Self-gravitating matter in 3D: 12 spin-polarized fermions

In the 3D continuum, with ħ = G = m = 1, 12 spin-polarized fermions have H = Σ pᵢ²/2 − Σ 1/rᵢⱼ, with 66 pairs. Bound the lowest energy E at zero total momentum.

Final and intermediate bounds are rounded outwards (lower ones down, upper ones up). Gaps come from the printed bounds.

1. Pairs. Since Σ pᵢ² = Σ (pᵢ − pⱼ)²/12, H is 1/6 of a sum over pairs of −∇² − 6/r, whose lowest even and odd levels are −9 and −9/4. Ignoring the Pauli principle, E ≥ −11·9 = −99.
But all pairs are odd in space, and E ≥ −(1/6)(66·(9/4)) = −24.75.

2. Each particle as a nucleus. Following Lévy-Leblond, H = Σᵢ Σⱼ (pⱼ²/22 − 1/(2rᵢⱼ)) over j ≠ i. For each i the other 11 are independent fermions with levels −11/(8n²), where n = 1, 2, 3, … has 1, 4, 9, … orbitals.
For twelve choices of i they fill the shells as 1, 4, 6, and Σ 1/n² = 1 + 4/4 + 6/9 = 8/3.
So E ≥ −(11/8)·(12·(8/3)) = −44.

3. A determinant. Fill the unit oscillator's orbitals, labelled by Cartesian quanta: (0,0,0) (1,0,0) (0,1,0) (0,0,1) (2,0,0) (1,1,0) (1,0,1) (0,2,0) (0,1,1) (0,0,2) (3,0,0) (0,3,0) for all spins parallel. The pair distribution follows from the form factors ⟨a|e^(ik·r)|b⟩, quoted without e^(−x/2), where x = k²/2. Each mode contributes the Laguerre polynomial Lₙ(y) on the diagonal, and the squared modulus (m!/n!)y^(n−m)[Lₘ^(n−m)(y)]² between m < n quanta, with y half the square of that component of k.
Averaged over directions, the square of the diagonal form factors' sum is 144 − 168x + 76.2x² − 603x³/35 + 535x⁴/252 − x⁵/7 + 118x⁶/27027.
Exchange removes the sum of all squared moduli, 12 + 6.2x² − 53x³/35 + 125x⁴/252 − 10x⁵/231 + 118x⁶/27027.
Halving the rest, Σ⟨e^(ik·rᵢⱼ)⟩ = (66 − 84x + 35x² − 55x³/7 + 205x⁴/252 − 23x⁵/462)e^(−x). By Fourier transformation, xʲe^(−x) adds to ⟨rˢ⟩ the Gaussian's value times (−s/2)(1 − s/2)…(j − 1 − s/2).
In Σ⟨1/rᵢⱼ⟩ the powers of x count as 1, 1/2, 3/4, 15/8, … times √(2/π), which gives (66 − 42 + 105/4 − 825/56 + 1025/192 − 1035/704)·√(2/π) ≥ 31.425.
No particle can lose a quantum, so the centre of mass is in its ground state, and the relative motion has the oscillator energy 21 + 33/2 = 75/2, half of it kinetic.
The best dilation gives E ≤ −31.425²/75 ≤ −13.16. Jensen's inequality with Σ⟨rᵢⱼ²⟩ = 450 would have given only −66³/(450·75) ≤ −8.51.

Result: −24.75 ≤ E ≤ −13.16. Relative to the trial state's total binding, 13.16, the gaps are 652% (pairs), 88.1% (even and odd pairs) and 234% (Lévy-Leblond). As bosons in one Gaussian, the 12 would reach −(66·√(2/π))²/33 ≤ −84.03, so the Pauli principle costs at least 59.28.

Second case. With ħ = G = m = 1, 12 fermions (11 up, 1 down) have H = Σ pᵢ²/2 − Σ 1/rᵢⱼ, with 66 pairs.

1. Pairs. Since Σ pᵢ² = Σ (pᵢ − pⱼ)²/12, H is 1/6 of a sum over pairs of −∇² − 6/r, whose lowest even and odd levels are −9 and −9/4. Ignoring the Pauli principle, E ≥ −11·9 = −99.
The swaps of internal states sum to at least the total content (column − row) of the Young diagram with rows 11, 1, which is 55 − 1 = 54. So on average at least 60 pairs are odd in space, and E ≥ −(1/6)(6·9 + 60·(9/4)) = −31.5.

2. Each particle as a nucleus. Following Lévy-Leblond, H = Σᵢ Σⱼ (pⱼ²/22 − 1/(2rᵢⱼ)) over j ≠ i. For each i the other 11 are independent fermions with levels −11/(8n²), where n = 1, 2, 3, … has 1, 4, 9, … orbitals.
For eleven choices of i they fill the shells as 2, 4, 5, and Σ 1/n² = 2 + 4/4 + 5/9 = 32/9.
For one choice of i they fill the shells as 1, 4, 6, and Σ 1/n² = 1 + 4/4 + 6/9 = 8/3.
So E ≥ −(11/8)·(11·(32/9) + 8/3) = −517/9 ≥ −57.45.

3. A determinant. Fill the unit oscillator's orbitals, labelled by Cartesian quanta: (0,0,0) (1,0,0) (0,1,0) (0,0,1) (2,0,0) (1,1,0) (1,0,1) (0,2,0) (0,1,1) (0,0,2) (3,0,0) for spin up; (0,0,0) for spin down.
Averaged over directions, the square of the diagonal form factors' sum is 144 − 144x + 56x² − 76x³/7 + 362x⁴/315 − 16x⁵/231 + x⁶/468.
Exchange removes the sum of all squared moduli, 11 + 5.6x² − 44x³/35 + 47x⁴/126 − 5x⁵/231 + x⁶/468 (spin up) and 1 (spin down).
Halving the rest, Σ⟨e^(ik·rᵢⱼ)⟩ = (66 − 72x + 25.2x² − 4.8x³ + 163x⁴/420 − x⁵/42)e^(−x).
In Σ⟨1/rᵢⱼ⟩ the powers of x count as 1, 1/2, 3/4, 15/8, … times √(2/π), which gives (66 − 36 + 18.9 − 9 + 163/64 − 45/64)·√(2/π) ≥ 33.306.
No particle can lose a quantum, so the centre of mass is in its ground state, and the relative motion has the oscillator energy 18 + 33/2 = 69/2, half of it kinetic.
The best dilation gives E ≤ −33.306²/69 ≤ −16.07. Jensen's inequality with Σ⟨rᵢⱼ²⟩ = 414 would have given only −66³/(414·69) ≤ −10.06.

Result: −31.5 ≤ E ≤ −16.07. Relative to the trial state's total binding, 16.07, the gaps are 516% (pairs), 96.0% (even and odd pairs) and 257% (Lévy-Leblond). As bosons in one Gaussian, the 12 would reach −(66·√(2/π))²/33 ≤ −84.03, so the Pauli principle costs at least 52.53.